Raising a lower bound for paired electrons, a few operators at a time: 8 electrons in 7 orbitals of carbonyl ylide with its O–C3 bond stretched to 1.70 Å

Carbonyl ylide (C₂H₄O, SMILES C=[O+][CH2-], with its heavy atoms numbered from the left), with its O–C3 bond stretched from 1.29 to 1.70 Å. Bond lengths in Å: C1–O 1.28; C3–H6 1.08. We keep 8 electrons in 7 localized RHF/6-31G* orbitals, and freeze the other 16. Filled in the mean field: 1 = σ(O–C3), 2 = σ(C3–H6), 3 = π(C1–O), 4 = p(C3). Empty: 5 = π*(C1–O), 6 = σ*(O–C3), 7 = σ*(C3–H6).

We keep only the states in which every orbital is empty or holds a pair (seniority zero), so that each orbital is a pseudospin. Let b_p remove the pair from orbital p, and n_p = b_p†b_p. Operators on different orbitals commute, b_p b_p = 0 and b_p b_p† = 1 − n_p. Then H = Σ ε_p n_p + Σ_(p<q) [V_pq n_p n_q + K_pq (b_p†b_q + b_q†b_p)], where ε is the energy of a pair, V the repulsion of two pairs and K the exchange integral. It is defined by these rounded values, in millihartree, and any others are zero.
ε1 = −7356, ε2 = −5882, ε3 = −5843, ε4 = −5120, ε5 = −4571, ε6 = −5721, ε7 = −4078
V12 = 1265, V13 = 2152, V14 = 1431, V15 = 1714, V16 = 1967, V17 = 1263, V23 = 898, V24 = 1680, V25 = 923, V26 = 1785, V27 = 2262, V34 = 1058, V35 = 1673, V36 = 1458, V37 = 896, V45 = 989, V46 = 1835, V47 = 1658, V56 = 1297, V57 = 915, V67 = 1783
K12 = 7, K13 = 44, K14 = 12, K15 = 21, K16 = 126, K17 = 9, K24 = 42, K25 = 6, K26 = 38, K27 = 154, K34 = 15, K35 = 143, K36 = 9, K45 = 62, K46 = 28, K47 = 24, K56 = 10, K57 = 4, K67 = 31

E₀ is the lowest energy of this H for 4 pairs. Leaving out states can only raise the energy, so a lower bound for this H is not one for the whole active space. ⟨H⟩ is linear in the moments, the expectation values of normal-ordered products. As H is real, we can take the state to be real, so that a product and its adjoint have the same moment. Minimizing ⟨H⟩ over all values of the moments that meet a chosen set of necessary conditions is a semidefinite program, and gives a lower bound (the moment or sum-of-squares hierarchy, or bootstrap).

The conditions that we impose are:
- Products of occupations have the moments of some probability distribution over determinants with 4 pairs. Any other moment has the box bounds ±0.5.
- The square O†O has ⟨O†O⟩ ≥ 0 for every real combination O of the operators in a chosen basis, so that their moment matrix ⟨A†B⟩ is positive semidefinite. The basis can hold products of b, b† and n on up to two orbitals. The matrix has a block for each change in the number of pairs: b (with nb), b† (with nb†), b†b (with 1, n and nn), bb and b†b†. A moment enters the program when it first appears in H or in a condition, so a larger basis can bring new unknowns. So we test a candidate on the known part of its matrix, leaving out the operators whose products with it are new moments.

This H is small enough to diagonalize, so we do that first. To make a trial state, we take the main kets of the exact lowest state, and optimize and round their amplitudes. This trial state, which we don't normalize, gives an upper bound. Its kets list the orbitals that hold a pair.
ψ = 100|1 2 3 4⟩ − 17|1 2 4 5⟩ − 8|1 2 3 5⟩ − 8|1 3 4 7⟩ − 7|2 3 4 6⟩ − 5|1 2 3 6⟩ − 2|1 3 4 6⟩ + |2 4 5 6⟩ − |1 2 3 7⟩ + |1 4 5 7⟩
Its energy is U ≈ −15770.293, and its correlation energy, counted from its first ket, is 53. The orbitals hold 1.99, 1.99, 1.94, 1.98, 0.07, 0.02 and 0.01 electrons. By the gap we mean U minus the lower bound, and by a gain or loss a rise or fall of the lower bound. We also use E₀ to judge our progress and decide when to stop.

We start with an empty basis. The bound is then −16502.

At each step we look for single operators or small groups that would rule out the current minimizer, and shortlist them, mainly by cheap estimates that use ψ. We try each candidate by solving again, and keep the one that raises the bound most per operator. Those that we show or work through are picked afterwards: the winner, and a sample that favours large gains and violations. Choices are made before rounding, and ties or very near ties are broken arbitrarily. Gains, losses and computed bounds follow from the rounded gaps, so a very small gain or loss shows as zero. Moments, matrix entries, weights and other diagnostics are each rounded from unrounded values, so they can disagree in the last digits, or show as zero when small. Numbers are computed in floating point unless they are called proved. Proved bounds are rounded outwards, and the windows between them come from the printed numbers, as do percentages. By the minimizer we mean the optimal moments, taken near their analytic centre if they aren't unique.

The dual solution is a certificate: it writes ⟨H⟩ as the bound plus nonnegative terms, such as weighted squares. A term's slack is its value in ψ, so the slacks add up to the gap and show where the bound, or ψ, falls short. In a tight certificate, an operator's square can therefore have a large weight only if the operator nearly annihilates ψ. A certificate's split into squares isn't unique, so squares that we quote in different places can come from different splits. In tables, O combines the new operators, and perhaps some already in the basis, so that its square has a negative average at the minimizer.

Step 1. The gap is 732. We try 12 candidates, and show 7.
Terms with most slack, taking at most one from each block: 308(0.5 + ⟨b2†b7⟩) has 130; 252(0.5 + ⟨b1†b6⟩) has 109; 286(0.5 + ⟨b3†b5⟩) has 96.
The off-diagonal moments that lower the minimizer's energy most, relative to ψ, are ⟨b2†b7⟩ = −0.5 (−0.08 in ψ; coefficient 308 in ⟨H⟩, counting every term with this moment), ⟨b1†b6⟩ = −0.5 (−0.07 in ψ; coefficient 252 in ⟨H⟩), ⟨b3†b5⟩ = −0.5 (−0.16 in ψ; coefficient 286 in ⟨H⟩) and ⟨b4†b5⟩ = −0.5 (−0.08 in ψ; coefficient 124 in ⟨H⟩).
add | O | ⟨O†O⟩ | in ψ | gain
n2, b2†b7 | b2†b7 + 0.4 n2 | −0.24 | 0.10 | 141
b7†b2, n7 | n7 + 0.4 b7†b2 | −0.24 | 0.10 | 136
b2, b6, b7 | b6 + b7 + 0.6 b2 | −1.8 | 0.26 | 202
b2, b7 | b7 + 0.4 b2 | −0.24 | 0.10 | 136
b5, b6, b7 | b5 + b6 + b7 | −3.0 | 0.06 | 45
b1†, b3†, b4† | b1† + b3† + b4† | −3.0 | 0.07 | 71
b7†, n7b2† | n7b2† + 0.4 b7† | −0.24 | 0.10 | 141
We keep n2 and b2†b7. To see why b2†b7 and n2 go together, note that b2†b7|1 3 4 7⟩ = n2|1 2 3 4⟩. These kets have amplitudes −8 and 100 in ψ, so they cancel in b2†b7 + 0.08 n2. Its square averages to 0.00010 in ψ, against 0.0062 for b2†b7 alone. The new certificate has n2 in the square of b2†b7 + 0.09 n2, with weight 1791, and its cross terms with n2 supply all of the coefficient 308 of ⟨b2†b7⟩ in ⟨H⟩.

Step 2. The gap is 591. We try 14 candidates, and show 10.
The minimizer has ⟨b2†b6⟩ = −0.5 (−0.02 in ψ; coefficient 76 in ⟨H⟩), ⟨n2⟩ = 0.99, ⟨n6⟩ = 0 and ⟨n2n6⟩ = 0. For O = b2†b6 + 0.4 n2,
⟨O†O⟩ = [⟨n6⟩ − ⟨n2n6⟩] + 0.16⟨n2⟩ + 0.8⟨b2†b6⟩ = 0.00 + 0.16 − 0.40 = −0.24, against 0.14 in ψ.
Adding b2†b6 would bring in the new moment ⟨n2b6†b7⟩, and constrain ⟨b2†b6⟩ and ⟨b6†b7⟩, whose box-bound terms have slack 37 + 31 = 68. It gains 35.
Other candidates:
add | O | ⟨O†O⟩ | in ψ | gain
n3, b3†b5 | b3†b5 + 0.4 n3 | −0.24 | 0.053 | 118
b3, b5 | b5 + 0.4 b3 | −0.24 | 0.059 | 113
b5, b6, b7 | b5 + b6 + b7 | −3.0 | 0.06 | 45
b1†, b3†, b4† | b1† + b3† + b4† | −3.0 | 0.07 | 71
b1†, b3†, b5† | b1† + b3† + 0.6 b5† | −1.8 | 0.18 | 183
b1†, b3†, b6† | b1† + b3† + 0.6 b6† | −1.8 | 0.31 | 169
b3†, n3b5† | b3† + 0.4 n3b5† | −0.24 | 0.052 | 118
b5†, n5b3† | n5b3† + 0.4 b5† | −0.24 | 0.052 | 118
n3b5†, n5b3† | n5b3† + 0.4 n3b5† | −0.24 | 0.052 | 118
We keep b1†, b3† and b5†. Note that b3†|1 2 4 5⟩ = b5†|1 2 3 4⟩. These kets have amplitudes −17 and 100 in ψ, so they cancel in b3† + 0.17 b5†. Its square averages to 0.00010 in ψ, against 0.028 for b3† alone. The new certificate has b5† in the square of b3† + 0.18 b5† + 0.15 b1†, with weight 812, and its cross terms with b5† supply all of the coefficient 286 of ⟨b3†b5⟩ in ⟨H⟩.

Step 3. The gap is 408. We try 24 candidates, and show 8.
Terms with most slack: 252(0.5 + ⟨b1†b6⟩) has 109; 124(0.5 + ⟨b4†b5⟩) has 53.
Off the diagonal, the energy is lowered most by ⟨b1†b6⟩ = −0.5 (−0.07 in ψ; coefficient 252 in ⟨H⟩), ⟨b4†b5⟩ = −0.5 (−0.08 in ψ; coefficient 124 in ⟨H⟩), ⟨b2†b4⟩ = −0.5 (0.00 in ψ; coefficient 84 in ⟨H⟩) and ⟨b2†b6⟩ = −0.5 (−0.02 in ψ; coefficient 76 in ⟨H⟩).
The minimizer has ⟨b1†b4⟩ = −0.5 (0.00 in ψ; coefficient 24 in ⟨H⟩), ⟨n1⟩ = 1.00 and ⟨n1n4⟩ = 1.00. For O = b1† + n1b4†,
⟨O†O⟩ = [1 − ⟨n1⟩] + [⟨n1⟩ − ⟨n1n4⟩] + 2⟨b1†b4⟩ = 0.00 + 0.00 − 1.00 = −1.00, against 0.02 in ψ.
Adding n1b4† would bring in the new moments ⟨n1b3†b4⟩ and ⟨n1b4†b5⟩, and constrain ⟨b1†b4⟩, whose box-bound term has slack 12. It gains 12.
Other candidates:
add | O | ⟨O†O⟩ | in ψ | gain
n1, b1†b6 | b1†b6 + 0.4 n1 | −0.24 | 0.11 | 115
b2†, b4†, b7† | b1† + b4† + 0.9 b2† + 0.5 b7† | −3.6 | 0.20 | 170
b4† | b1† + b4† | −1.0 | 0.02 | 79
b4†, b6† | b1† + b4† + 0.6 b6† | −1.8 | 0.24 | 236
b6† | b1† + 0.9 b3† + 0.7 b6† | −0.81 | 0.42 | 127
n1b2† | b1† + n1b2† | −1.0 | 0.01 | 7
n5b2† | n5b2† + 0.4 b5† | −0.24 | 0.15 | 5
We keep b6†. Note that b1†|2 3 4 6⟩ = b6†|1 2 3 4⟩. These kets have amplitudes −7 and 100 in ψ, so they cancel in b1† + 0.07 b6†. Its square averages to 0.000064 in ψ, against 0.0048 for b1† alone. The new certificate has b6† in the square of b1† + 0.08 b6† + 0.07 b3† + …, with weight 1542, and its cross terms with b6† supply all of the coefficient 252 of ⟨b1†b6⟩ in ⟨H⟩.

Step 4. The gap is 280.8. We try 27 candidates, and show 10.
Terms with most slack: 124(0.5 + ⟨b4†b5⟩) has 53; 84(0.5 + ⟨b2†b4⟩) has 42; 76(0.5 + ⟨b2†b6⟩) has 37.
(a) The minimizer has ⟨b1†b4⟩ = −0.5 (0.00 in ψ; coefficient 24 in ⟨H⟩) and ⟨b2†b4⟩ = −0.5 (0.00 in ψ; coefficient 84 in ⟨H⟩). For A = b1†, B = b4†, C = b2† and D = b7†,
⟨A†A⟩ = 1 − ⟨n1⟩ = 0.01
⟨A†B⟩ = ⟨b1†b4⟩ = −0.5, ⟨B†B⟩ = 1 − ⟨n4⟩ = 0
⟨A†C⟩ = ⟨b1†b2⟩ = −0.5, ⟨B†C⟩ = ⟨b2†b4⟩ = −0.5, ⟨C†C⟩ = 1 − ⟨n2⟩ = 0.01
⟨A†D⟩ = ⟨b1†b7⟩ = −0.5, ⟨B†D⟩ = ⟨b4†b7⟩ = −0.5, ⟨C†D⟩ = ⟨b2†b7⟩ = −0.09, ⟨D†D⟩ = 1 − ⟨n7⟩ = 0.99
So O = A + B + 0.9C + 0.5D has ⟨O†O⟩ = −3.6, against 0.20 in ψ.
Adding b2†, b4† and b7† would bring in the new moments ⟨b2†b3⟩ and ⟨b3†b7⟩, and constrain ⟨b4†b5⟩, ⟨b2†b4⟩, ⟨b2†b6⟩, ⟨b6†b7⟩ and 8 more, whose box-bound terms have slack 53 + 42 + 37 + 31 + 102 = 265. They gain 242.5, and separately they gain 44.3, 109.1 and 9.9.
(b) The minimizer has ⟨b6†b7⟩ = −0.5 (0.00 in ψ; coefficient 62 in ⟨H⟩), ⟨b4†b7⟩ = −0.5 (−0.01 in ψ; coefficient 48 in ⟨H⟩), ⟨b4†b6⟩ = −0.5 (−0.05 in ψ; coefficient 56 in ⟨H⟩), ⟨n4⟩ = 1, ⟨n6⟩ = 0 and ⟨n7⟩ = 0.01. For O = b6 + b7 + 0.6 b4,
⟨O†O⟩ = ⟨n6⟩ + ⟨n7⟩ + 0.36⟨n4⟩ + 2⟨b6†b7⟩ + 1.2⟨b4†b6⟩ + 1.2⟨b4†b7⟩ = 0.00 + 0.01 + 0.36 − 1.00 − 0.60 − 0.60 = −1.83, against 0.31 in ψ.
Adding b4, b6 and b7 would constrain ⟨b6†b7⟩, ⟨b4†b6⟩ and ⟨b4†b7⟩, whose box-bound terms have slack 31 + 25 + 24 = 80. They gain 76.0.
Gains from other candidates: the constant and b4†b2 → 41.9; b2†b4 → 34.4; b2, b6 and b7 → 64.6; b2† → 44.3; b4† → 109.1; n1b2† → 6.9; n1b7† → 8.1; n5b4† → 50.8.
We keep b4†. Note that b4†|1 2 3 5⟩ = b5†|1 2 3 4⟩. These kets have amplitudes −8 and 100 in ψ, so they cancel in b4† + 0.08 b5†. Its square averages to 0.0026 in ψ, against 0.0086 for b4† alone. The new certificate has b4† in the square of b4† + 0.17 b5† + 0.08 b6† + 0.04 b3† + …, with weight 361, and its cross terms with b4† supply all of the coefficient 124 of ⟨b4†b5⟩ in ⟨H⟩.

Step 5. The gap is 171.7. We try 25 candidates, and show 10.
Terms with most slack: 84(0.5 + ⟨b2†b4⟩) has 42; 76(0.5 + ⟨b2†b6⟩) has 37.
(a) The minimizer has ⟨b1†b7⟩ = −0.5 (0.00 in ψ; coefficient 18 in ⟨H⟩), ⟨b4†b7⟩ = −0.5 (−0.01 in ψ; coefficient 48 in ⟨H⟩), ⟨n1⟩ = 0.99, ⟨n4⟩ = 0.98, ⟨n7⟩ = 0.01 and ⟨b1†b4⟩ = 0.00. For O = b1† + b4† + 0.7 b7†,
⟨O†O⟩ = [1 − ⟨n1⟩] + [1 − ⟨n4⟩] + 0.49[1 − ⟨n7⟩] + 2⟨b1†b4⟩ + 1.4⟨b1†b7⟩ + 1.4⟨b4†b7⟩ = 0.01 + 0.02 + 0.49 + 0.00 − 0.70 − 0.70 = −0.88, against 0.49 in ψ.
Adding b7† would bring in the new moment ⟨b3†b7⟩, and constrain ⟨b6†b7⟩, ⟨b4†b7⟩, ⟨b1†b7⟩ and ⟨b5†b7⟩, whose box-bound terms have slack 31 + 24 + 9 + 4 = 68. It gains 37.9.
(b) The minimizer has ⟨b1†b2⟩ = −0.5 (0.00 in ψ; coefficient 14 in ⟨H⟩) and ⟨n2⟩ = 0.99. For O = b1† + b2†,
⟨O†O⟩ = [1 − ⟨n1⟩] + [1 − ⟨n2⟩] + 2⟨b1†b2⟩ = 0.01 + 0.01 − 1.00 = −0.98, against 0.01 in ψ.
Adding b2† would bring in the new moment ⟨b2†b3⟩, and constrain ⟨b2†b4⟩, ⟨b2†b6⟩, ⟨b1†b2⟩ and ⟨b2†b5⟩, whose box-bound terms have slack 42 + 37 + 7 + 6 = 92. It gains 86.4.
(c) The minimizer has ⟨b2†b4⟩ = −0.5 (0.00 in ψ; coefficient 84 in ⟨H⟩) and ⟨n2n4⟩ = 0.97. For O = b2†b4 + 0.4 n2,
⟨O†O⟩ = [⟨n4⟩ − ⟨n2n4⟩] + 0.16⟨n2⟩ + 0.8⟨b2†b4⟩ = 0.01 + 0.16 − 0.40 = −0.23, against 0.17 in ψ.
Adding b2†b4 would bring in the new moment ⟨n2b4†b7⟩, and constrain ⟨b2†b4⟩ and ⟨b4†b7⟩, whose box-bound terms have slack 42 + 24 = 66. It gains 34.4.
Gains from other candidates: b2, b6 and b7 → 56.6; n4b2† → 40.9; n5b2† → 5.0; n4b7† → 17.0; n6b5† → 2.8; n5b7† → 2.6; n6b7† → 20.5.
We keep b2†. The new certificate has b2† in the square of b2† + 0.13 b4† + 0.11 b6† + …, with weight 332, and its cross terms with b2† supply all of the coefficient 84 of ⟨b2†b4⟩ in ⟨H⟩.

Step 6. The gap is 85.3. We try 21 candidates, and show 9.
Slack in each block or other part of the certificate, leaving out any that rounds to zero: box bounds 71, determinants 5, b†b 1, b† 8.
Off the diagonal, the energy is lowered most by ⟨b6†b7⟩ = −0.5 (0.00 in ψ; coefficient 62 in ⟨H⟩), ⟨b4†b7⟩ = −0.5 (−0.01 in ψ; coefficient 48 in ⟨H⟩), ⟨b5†b6⟩ = −0.5 (0.00 in ψ; coefficient 20 in ⟨H⟩) and ⟨b1†b7⟩ = −0.5 (0.00 in ψ; coefficient 18 in ⟨H⟩).
The minimizer has ⟨b6†b7⟩ = −0.5 (0.00 in ψ; coefficient 62 in ⟨H⟩), ⟨n6⟩ = 0.02, ⟨n7⟩ = 0.01 and ⟨n6n7⟩ = 0. For O = n6 + b6†b7,
⟨O†O⟩ = ⟨n6⟩ + [⟨n7⟩ − ⟨n6n7⟩] + 2⟨b6†b7⟩ = 0.02 + 0.01 − 1.00 = −0.97, against 0.02 in ψ.
Adding n6 and b6†b7 would bring in the new moments ⟨n2b6†b7⟩, ⟨n6b2†b7⟩ and ⟨n7b2†b6⟩, and constrain ⟨b6†b7⟩, whose box-bound term has slack 31. They gain 30.0, though neither helps alone.
Other candidates:
add | O | ⟨O†O⟩ | in ψ | gain
b4, b6, b7 | b7 + 0.8 b6 + 0.3 b4 | −1.0 | 0.07 | 49.4
b5, b6, b7 | b5 + b6 + b7 | −2.9 | 0.06 | 36.8
b6, b7 | b6 + b7 | −1.0 | 0.02 | 30.0
b7† | b1† + b4† + 0.7 b7† | −0.89 | 0.49 | 47.0
n1b7† | b1† + 0.4 n1b7† | −0.24 | 0.16 | 8.1
n4b7† | b4† + 0.4 n4b7† | −0.23 | 0.16 | 17.3
n5b6† | n5b6† + 0.4 b5† | −0.23 | 0.19 | 2.3
n5b7† | n5b7† + 0.4 b5† | −0.22 | 0.19 | 2.6
We keep b7†. Note that b2†|1 3 4 7⟩ = b7†|1 2 3 4⟩. These kets have amplitudes −8 and 100 in ψ, so they cancel in b2† + 0.08 b7†. Its square averages to 0.00048 in ψ, against 0.0066 for b2† alone. The new certificate has b7† in the square of b2† + 0.19 b4† + 0.1 b7† + 0.07 b1† + …, with weight 1260, and its cross terms with b7† supply all of the coefficient 48 of ⟨b4†b7⟩ in ⟨H⟩.

Step 7. The gap is 38.3. We try 20 candidates, and show 8.
Terms with most slack: 51(0.5 + ⟨b6†b7⟩) has 25.
Off the diagonal, the energy is lowered most by ⟨b6†b7⟩ = −0.5 (0.00 in ψ; coefficient 62 in ⟨H⟩), ⟨b5†b6⟩ = −0.5 (0.00 in ψ; coefficient 20 in ⟨H⟩), ⟨b5†b7⟩ = −0.47 (0.00 in ψ; coefficient 8 in ⟨H⟩) and ⟨b1†b6⟩ = −0.080 (−0.068 in ψ; coefficient 252 in ⟨H⟩).
The minimizer has ⟨b5†b7⟩ = −0.47 (0.00 in ψ; coefficient 8 in ⟨H⟩), ⟨n7⟩ = 0.01 and ⟨n5n7⟩ = 0.01. For O = n7b5† + 0.4 b7†,
⟨O†O⟩ = [⟨n7⟩ − ⟨n5n7⟩] + 0.16[1 − ⟨n7⟩] + 0.8⟨b5†b7⟩ = 0.00 + 0.16 − 0.38 = −0.22, against 0.17 in ψ.
Adding n7b5† would bring in 5 new moments. It gains 0.1. The new minimizer satisfies this square mainly by moving ⟨b5†b7⟩ from −0.47 to −0.01.
Other candidates:
add | O | ⟨O†O⟩ | in ψ | gain
n6, b6†b7 | n6 + b6†b7 | −1.0 | 0.02 | 24.9
b7†b6, n7 | b7†b6 + n7 | −1.0 | 0.02 | 24.9
b5, b6, b7 | b5 + b6 + b7 | −2.9 | 0.06 | 27.5
b6, b7 | b6 + b7 | −1.0 | 0.02 | 24.9
n5b7† | n5b7† + 0.4 b5† | −0.20 | 0.19 | 0.1
n6b7†, n7b6† | n6b7† + n7b6† | −1.0 | 0.02 | 24.9
n7b6† | n7b6† + 0.4 b7† | −0.24 | 0.17 | 20.9
We keep n7b6†. The new certificate has n7b6† in the square of n7b6† + 0.1 b7†, with weight 258, and its cross terms with n7b6† supply 50 of the coefficient 62 of ⟨b6†b7⟩ in ⟨H⟩.

If a square averages to −v at the minimizer, forcing it up to zero should raise the bound by about kv²/2, where k is its stiffness. A new operator often gains more than that, since it allows other squares too. One extra solve gives the stiffness of every square: 1/k = gᵀ(∇²Φ)⁻¹g, where g is the gradient of that average with respect to the independent moments, and Φ = −μ Σ log det is the interior-point solver's barrier, summed over the blocks and scalar inequalities, at the central path's point with μ = gap/200. These estimates can be a poor guide, so we leave them out at steps where box bounds account for much of the gap, and out of a step's table, or its set of worked examples, if that has an estimate far above the gap.

Step 8. The gap is 17.38. We try 19 candidates, and show 7.
Terms with most slack: the square of b2† + 0.97 b4† + 0.93 n7b6† + 0.73 b1† + … with weight 146 has 6.3; 5.8(0.5 + ⟨b5†b6⟩) has 2.9; 363⟨n1n2n3n5⟩ has 2.2.
(a) The minimizer has ⟨b6†b7⟩ = −0.10 (0.00 in ψ; coefficient 62 in ⟨H⟩), ⟨n6⟩ = 0.01, ⟨n7⟩ = 0.01 and ⟨n6n7⟩ = 0. For O = n6b7† + n7b6†,
⟨O†O⟩ = [⟨n6⟩ − ⟨n6n7⟩] + [⟨n7⟩ − ⟨n6n7⟩] + 2⟨b6†b7⟩ = 0.010 + 0.010 − 0.200 = −0.180, against 0.018 in ψ.
Adding n6b7† would bring in 5 new moments, and give the enlarged matrix the lowest eigenvalue −0.092, whose eigenvector's square has stiffness 2100, which suggests a gain of 8.9. It gains 3.96.
(b) The minimizer has ⟨b5†b6⟩ = −0.5 (0.00 in ψ; coefficient 20 in ⟨H⟩), ⟨n5⟩ = 0.03, ⟨n5n7⟩ = 0.01 and ⟨n7b5†b6⟩ = 0.05. For O = b7†b5 + b7†b6,
⟨O†O⟩ = [⟨n5⟩ − ⟨n5n7⟩] + [⟨n6⟩ − ⟨n6n7⟩] + 2[⟨b5†b6⟩ − ⟨n7b5†b6⟩] = 0.02 + 0.01 − 1.10 = −1.07, against 0.05 in ψ.
Adding b7†b5 and b7†b6 would bring in the new moments ⟨n2b5†b7⟩ and ⟨n2b6†b7⟩, and give eigenvalue −0.53 and stiffness 98, so we expect 14. They gain 2.65, though neither helps alone.
(c) The minimizer has ⟨n5n6⟩ = 0.01. For O = n5 + b5†b6,
⟨O†O⟩ = ⟨n5⟩ + [⟨n6⟩ − ⟨n5n6⟩] + 2⟨b5†b6⟩ = 0.03 + 0.00 − 1.00 = −0.97, against 0.05 in ψ.
Adding n5 and b5†b6 would bring in the new moments ⟨n2b5†b6⟩, ⟨n5b2†b7⟩ and ⟨b2†b6†b5b7⟩, and give eigenvalue −0.48 and stiffness 370, so we expect 43, except that a gain can't exceed the gap. They gain 2.87, though neither helps alone.
Gains from other candidates: b5 and b6 → 2.71; n5b6† → 2.32; n5b6† and n6b5† → 2.99; n6b5† → 2.90.
We keep n6b7†. The new certificate has n6b7† in the square of n7b6† + 0.53 n6b7†, with weight 48, and its cross terms with n6b7† supply 51 of the coefficient 62 of ⟨b6†b7⟩ in ⟨H⟩.

Step 9. The gap is 13.42. We try 20 candidates.
Slack by part: box bounds 2.8, determinants 4.9, b†b 0.1, b† 5.6.
Off the diagonal, the energy is lowered most by ⟨b5†b6⟩ = −0.5 (0.00 in ψ; coefficient 20 in ⟨H⟩), ⟨b4†b5⟩ = −0.13 (−0.08 in ψ; coefficient 124 in ⟨H⟩) and ⟨b4†b7⟩ = −0.08 (−0.01 in ψ; coefficient 48 in ⟨H⟩).
As a check, we then solve for each operator not yet in block b†, with these gains: n1b2† → 0.00; n2b1† → 0.00; n1b3† → 0.00; n3b1† → 0.00; n1b4† → 0.00; n4b1† → 0.00; n1b5† → 0.00; n5b1† → 0.00; n1b6† → 0.00; n6b1† → 0.00; n1b7† → 0.00; n7b1† → 0.00; n2b3† → 0.00; n3b2† → 0.00; n2b4† → 0.00; n4b2† → 0.00; n2b5† → 0.00; n5b2† → 0.00; n2b6† → 0.17; n6b2† → 0.01; n2b7† → 0.00; n7b2† → 0.00; n3b4† → 0.18; n4b3† → 0.08; n3b5† → 0.00; n5b3† → 0.00; n3b6† → 0.00; n6b3† → 0.00; n3b7† → 0.00; n7b3† → 0.00; n4b5† → 0.00; n5b4† → 0.00; n4b6† → 0.00; n6b4† → 0.04; n4b7† → 0.00; n7b4† → 0.05; n5b6† → 2.29; n6b5† → 2.69; n5b7† → 0.00; n7b5† → 0.01.
The best of these is also the best of our candidates. We keep n6b5†.

Step 10. The gap is 10.73. We try 24 candidates, and show 8.
Terms with most slack: the square of b4† + 0.72 b1† + 0.38 b2† + 0.2 b5† + … with weight 304 has 4.5; 371⟨n1n2n3n5⟩ has 2.3; 363⟨n2n3n4n6⟩ has 1.7.
add | lowest eigenvector of the enlarged matrix | eigenvalue −v | eigenvector's square in ψ | k | kv²/2 | gain
b6†b3, b6†b5 | b6†b5 + 0.2 b6†b3 | −0.020 | 0.0061 | 3900 | 0.78 | 0.68
b6†b3, b6†b5, n6 | 0.9 b6†b5 + 0.4 n6 + 0.1 b6†b3 | −0.035 | 0.0093 | 420 | 0.26 | 1.32
n3b4† | 0.7 n3b4† − 0.6 b3† + 0.2 b4† | −0.010 | 0.0032 | 7400 | 0.37 | 0.31
n6b3† | 0.8 b3† − 0.5 n6b3† + 0.1 b5† + … | −0.013 | 0.0001 | 10000 | 0.85 | 0.68
n6b4† | 0.8 b4† − 0.5 n6b4† + 0.1 b5† + 0.05 b7† + … | −0.015 | 0.0066 | 10000 | 1.1 | 4.00
n5b7†, n7b5† | 0.7 n7b5† + 0.7 n5b7† + 0.2 b5† + 0.2 b7† + … | −0.38 | 0.10 | 0.55 | 0.04 | 0.01
n7b5† | 0.9 n7b5† + 0.3 b7† + 0.09 b5† − 0.07 n6b7† + … | −0.10 | 0.10 | 3.3 | 0.02 | 0.00
b4†b6†, b5†b6† | b4†b6† + 0.1 b5†b6† | −0.021 | 0.0043 | 4700 | 1.0 | 3.47
We keep n6b4†.

Step 11. The gap is 6.73. We try 23 candidates, and show 7.
Slack by part: box bounds 1.7, determinants 1.4, b†b 0.1, b† 3.5.
(a) The minimizer has ⟨b5†b7⟩ = −0.5 (0.00 in ψ; coefficient 8 in ⟨H⟩), ⟨n7⟩ = 0.01 and ⟨n5n7⟩ = 0.01. For O = n7b5† + 0.4 b7†,
⟨O†O⟩ = [⟨n7⟩ − ⟨n5n7⟩] + 0.16[1 − ⟨n7⟩] + 0.8⟨b5†b7⟩ = 0.00 + 0.16 − 0.40 = −0.24, against 0.17 in ψ.
Adding n7b5† would bring in 5 new moments. It gains 1.48.
(b) The minimizer has ⟨n5⟩ = 0.04. For O = b7†b5 + n7,
⟨O†O⟩ = [⟨n5⟩ − ⟨n5n7⟩] + ⟨n7⟩ + 2⟨b5†b7⟩ = 0.03 + 0.01 − 1.00 = −0.96, against 0.04 in ψ.
Adding b7†b5 and n7 would bring in the new moment ⟨n2b5†b7⟩. They gain 1.67, though neither helps alone.
(c) For O = n5b7† + n7b5†,
⟨O†O⟩ = [⟨n5⟩ − ⟨n5n7⟩] + [⟨n7⟩ − ⟨n5n7⟩] + 2⟨b5†b7⟩ = 0.03 + 0.00 − 1.00 = −0.97, against 0.04 in ψ.
Adding n5b7† and n7b5† would bring in 11 new moments. They gain 1.71, and separately they gain 1.14 and 1.48.
Gains from other candidates: n5 and b5†b7 → 1.71; b6†b5 and b6†b7 → 1.67; b5 and b7 → 1.67; n5b7† → 1.14.
We keep n7b5†.

Step 12. The gap is 5.25. We try 24 candidates, and show 9.
Terms with most slack: the square of b1† + 0.58 b2† + 0.43 n6b5† + 0.33 b3† + … with weight 351 has 2.0; 266⟨n2n3n4n6⟩ has 1.2.
(a) The minimizer has ⟨b5†b6⟩ = −0.016 (0.004 in ψ; coefficient 20 in ⟨H⟩), ⟨n5n6⟩ = 0.0073 (0.000 in ψ), ⟨n5⟩ = 0.043 and ⟨n6⟩ = 0.0076. For O = n6b5† + 0.4 n5b6†,
⟨O†O⟩ = [⟨n6⟩ − ⟨n5n6⟩] + 0.16[⟨n5⟩ − ⟨n5n6⟩] + 0.8⟨b5†b6⟩ = 0.0003 + 0.0057 − 0.0128 = −0.0068, against 0.016 in ψ.
Adding n5b6† would bring in 5 new moments, and give eigenvalue −0.0057 and stiffness 870, so we expect 0.01. It gains 0.03. The new minimizer satisfies this square mainly by moving ⟨b5†b6⟩ from −0.016 to −0.001.
(b) The minimizer has ⟨n4⟩ = 0.986 (0.991 in ψ) and ⟨n6b1†b4⟩ = 0.007 (0.003 in ψ; coefficient 0 in ⟨H⟩). For A = n4b1† and B = n6b4†,
⟨A†A⟩ = ⟨n4⟩ − ⟨n1n4⟩ = 0.0006
⟨A†B⟩ = ⟨n6b1†b4⟩ = 0.0071, ⟨B†B⟩ = ⟨n6⟩ − ⟨n4n6⟩ = 0.007
So O = A − 0.6B has ⟨O†O⟩ = −0.0054, against 0.0016 in ψ.
Adding n4b1† would bring in 9 new moments, and give eigenvalue −0.0062 and stiffness 51000, so we expect 1.0. It gains 0.80.
Gains from other candidates: b1†b4 and n1n6 → 0.81; b6†b5 and b6†b7 → 0.20; n6b1 and n6b4 → 1.72; n1b4† → 0.81; n7b4† → 0.01; n5b7† → 0.23; b1b6 and b4b6 → 1.72.
We keep n6b1 and n6b4.

Step 13. The gap is 3.53. We try 27 candidates.
Terms with most slack: the square of b2† + 0.97 b1† + 0.47 b3† + 0.43 n6b5† + … with weight 207 has 1.6.
Off the diagonal, the energy is lowered most by ⟨b2†b7⟩ = −0.086 (−0.078 in ψ; coefficient 308 in ⟨H⟩), ⟨b2†b6⟩ = −0.035 (−0.019 in ψ; coefficient 76 in ⟨H⟩) and ⟨b1†b6⟩ = −0.073 (−0.068 in ψ; coefficient 252 in ⟨H⟩).
As a check, we then solve for each operator not yet in block b†, with these gains: n1b2† → 0.00; n2b1† → 0.00; n1b3† → 0.00; n3b1† → 0.00; n1b4† → 0.00; n4b1† → 0.00; n1b5† → 0.13; n5b1† → 0.06; n1b6† → 0.02; n6b1† → 0.12; n1b7† → 0.01; n7b1† → 0.00; n2b3† → 0.00; n3b2† → 0.00; n2b4† → 0.00; n4b2† → 0.00; n2b5† → 0.24; n5b2† → 0.12; n2b6† → 0.02; n6b2† → 0.00; n2b7† → 0.01; n7b2† → 0.00; n3b4† → 0.00; n4b3† → 0.00; n3b5† → 0.00; n5b3† → 0.00; n3b6† → 0.00; n6b3† → 0.16; n3b7† → 0.01; n7b3† → 0.01; n4b5† → 0.00; n5b4† → 0.00; n4b6† → 0.01; n4b7† → 0.01; n7b4† → 0.02; n5b6† → 0.24; n5b7† → 0.24.
The best of these is also the best of our candidates. We keep n5b6†.

Steps 14 to 21, showing only what we keep:
step | gap | add | O | ⟨O†O⟩ | in ψ | gain
14 | 3.29 | n5b1† | b1† − 0.6 n5b1† + 0.07 b6† | −0.0025 | 0.00012 | 0.46
15 | 2.827 | n5b4† | b4† − n5b4† + n6b4† + 0.1 b6† | −0.014 | 0.0005 | 0.347
16 | 2.480 | n5b7† | n7b5† + 0.8 n5b7† | −0.11 | 0.029 | 0.490
17 | 1.990 | b2, b6, b7 | b7 + 0.7 b6 + 0.1 b2 | −0.010 | 0.0045 | 0.449
18 | 1.541 | b4 | b7 + 0.4 b6 + 0.1 b2 + 0.04 b4 | −0.0012 | 0.0013 | 0.104
19 | 1.437 | b5 | b6 + 0.8 b5 + 0.7 b7 + 0.1 b4 | −0.021 | 0.029 | 0.094
20 | 1.343 | b1 | b6 + 0.3 b5 + 0.1 b4 + 0.07 b1 | −0.0033 | 0.0040 | 0.091
21 | 1.252 | n5b6 | n5b6 − 0.8 b7 | −0.014 | 0.0041 | 0.089

With 27 operators added, the bound is −15771.456 and the gap is 1.163. We stop here, because little is left to gain in this way.

Gains from completing one block: b†b → 0.310; b → 0.305; b† → 0.290; bb → 0.068; b†b† → 0.075.
Putting every allowed operator into the basis would leave a gap of 0.853.

To see which of the first 18 choices still matter, we take each out of the final basis in turn:
operators | gain when added | loss if removed now
n2, b2†b7 | 141 | 0.000
b1†, b3†, b5† | 183 | 217.0
b6† | 127 | 36.8
b4† | 109.1 | 64.8
b2† | 86.4 | 43.3
b7† | 47.0 | 2.72
n7b6† | 20.9 | 0.000
n6b7† | 3.96 | 0.002
n6b5† | 2.69 | 0.470
n6b4† | 4.00 | 4.79
n7b5† | 1.48 | 0.000
n6b1, n6b4 | 1.72 | 0.023
n5b6† | 0.24 | 0.528
n5b1† | 0.46 | 0.018
n5b4† | 0.347 | 0.063
n5b7† | 0.490 | 0.011
b2, b6, b7 | 0.449 | 0.827
b4 | 0.104 | 0.272

The sum-of-squares certificate for the conditions that we chose, rounded to rational numbers and verified in exact arithmetic, proves E₀ ≥ −15771.457. These are some of its main squares:
weight | operator | slack
1951 | n5b1† − 0.55 b1† + 0.11 n5b4† − 0.11 b4† + … | 0.09
1311 | b2† + 0.09 b7† + 0.03 b4† + … | 0.25
1012 | b1† + 0.12 n5b4† − 0.11 b4† + 0.06 b6† + … | 0.19
1009 | n6b4† − 0.83 b4† + 0.12 n6b5† + 0.1 n5b4† + … | 0.09
815 | b3† + 0.17 b5† + … | 0.14
475 | b7 + 0.09 b2 + 0.06 b6 + … | 0.10

With the trial state, we have proved −15771.457 ≤ E₀ ≤ −15770.292, a window of 1.165, or 2.2% of ψ's correlation energy. Our earlier diagonalization gave E₀ ≈ −15771.145, so the lower bound is off by 0.312 and the upper by 0.853.